A ring of 21 squares around 1/3 of a flux quantum

· A B C D ·
· E ○ F G H
I J ○ K L M
N O ○ ○ P ·
Q R S T U ·

A flux f = 1/3 threads the hole ○, and the lettered unit squares are field-free, with Neumann walls. Bound the lowest eigenvalue λ₁ of the continuum magnetic Laplacian.

Bounds, including those on the difference between two levels, are rounded outwards (lower ones down, upper ones up). Gaps and that difference come from the printed bounds.

For an upper bound, let ψ have constant modulus, and let its phase change only across the strips from the hole to the outside: B, E, P, S and T of length 1; IJ and NO of length 2; CFK, FGH and KLM of length 3. They cross at right angles in F and K, and add like resistors, to Σ1/length = 7, so λ₁ ≤ (2π/3)²/(21×7) ≤ 0.0299.

From below, split ψ into its means on the squares and a remainder, which costs at least π². That gives 1/λ₁ ≤ 1/a + 1/π², where a is the lowest level of the squares' graph Laplacian, with the phase 2π/3 on RS. Less 0.0175, that matrix has these Gaussian pivots:

square | neighbours | diagonal | pivot
A | B E | 1.9825 | 1.982
B | A C | 1.9825 | 1.478
C | B D F | 2.9825 | 2.306
D | C G | 1.9825 | 1.549
E | A J | 1.9825 | 1.241
F | C G K | 2.9825 | 2.399
G | D F H L | 3.9825 | 2.631
H | G M | 1.9825 | 1.602
I | J N | 1.9825 | 1.982
J | E I O | 2.9825 | 1.651
K | F L | 1.9825 | 1.422
L | G K M P | 3.9825 | 2.395
M | H L | 1.9825 | 0.580
N | I O Q | 2.9825 | 2.319
O | J N R | 2.9825 | 1.611
P | L U | 1.9825 | 0.995
Q | N R | 1.9825 | 1.344
R | O Q S | 2.9825 | 0.974
S | R T | 1.9825 | 0.956
T | S U | 1.9825 | 0.936
U | P T | 1.9825 | 0.0012

All 21 are positive, so a > 0.0175 and λ₁ ≥ 0.0174. On Crouzeix–Raviart triangles of diameter h:

h | edges | Liu's bound | linear Ritz | gap/Ritz | time
1 | 142 | 0.0191 | 0.0236 | 19% | 20 ms
1/2 | 536 | 0.0202 | 0.0220 | 8.2% | 40 ms
1/4 | 2080 | 0.02070 | 0.02140 | 3.3% | 80 ms
1/8 | 8192 | 0.02090 | 0.02118 | 1.3% | 0.3 s

Given Liu's bound on a higher level, Lehmann–Goerisch with quartic elements encloses two.

f | graph bound | given | λ₁ | λ₂ | strips' bound
1/16 | 0.000629 | λ₃ ≥ 0.323 | 0.0007554 to 0.0007555 | 0.1272 to 0.1273 | π²/9408 ≤ 0.00105
1/8 | 0.00250 | λ₃ ≥ 0.333 | 0.003016 to 0.003017 | 0.1200 to 0.1201 | π²/2352 ≤ 0.00420
1/4 | 0.00996 | λ₃ ≥ 0.37 | 0.01196 to 0.01197 | 0.09758 to 0.09759 | π²/588 ≤ 0.0168
1/3 | 0.0174 | λ₃ ≥ 0.402 | 0.02103 to 0.02104 | 0.08045 to 0.08046 | 4π²/1323 ≤ 0.0299
3/8 | 0.0219 | λ₃ ≥ 0.419 | 0.02639 to 0.02640 | 0.07202 to 0.07203 | 3π²/784 ≤ 0.0378
7/16 | 0.0292 | λ₃ ≥ 0.443 | 0.03511 to 0.03512 | 0.06024 to 0.06025 | π²/192 ≤ 0.0515
1/2 | 0.0346 | λ₃ ≥ 0.458 | 0.04131 to 0.04132 | 0.05299 to 0.05301 | π²/147 ≤ 0.0672

At f = 1/2 they avoid crossing by 0.0116 to 0.0117, and the lower quartic state has these probabilities, in percent and uncertified:

   ·  4.6  6.4  8.4  9.2    ·
   ·  2.8    ○  8.8  9.2  9.5
 0.9  1.2    ○  8.8  8.4  9.0
 0.4  0.4    ○    ○  6.0    ·
 0.2 <0.1  0.3  1.8  3.7    ·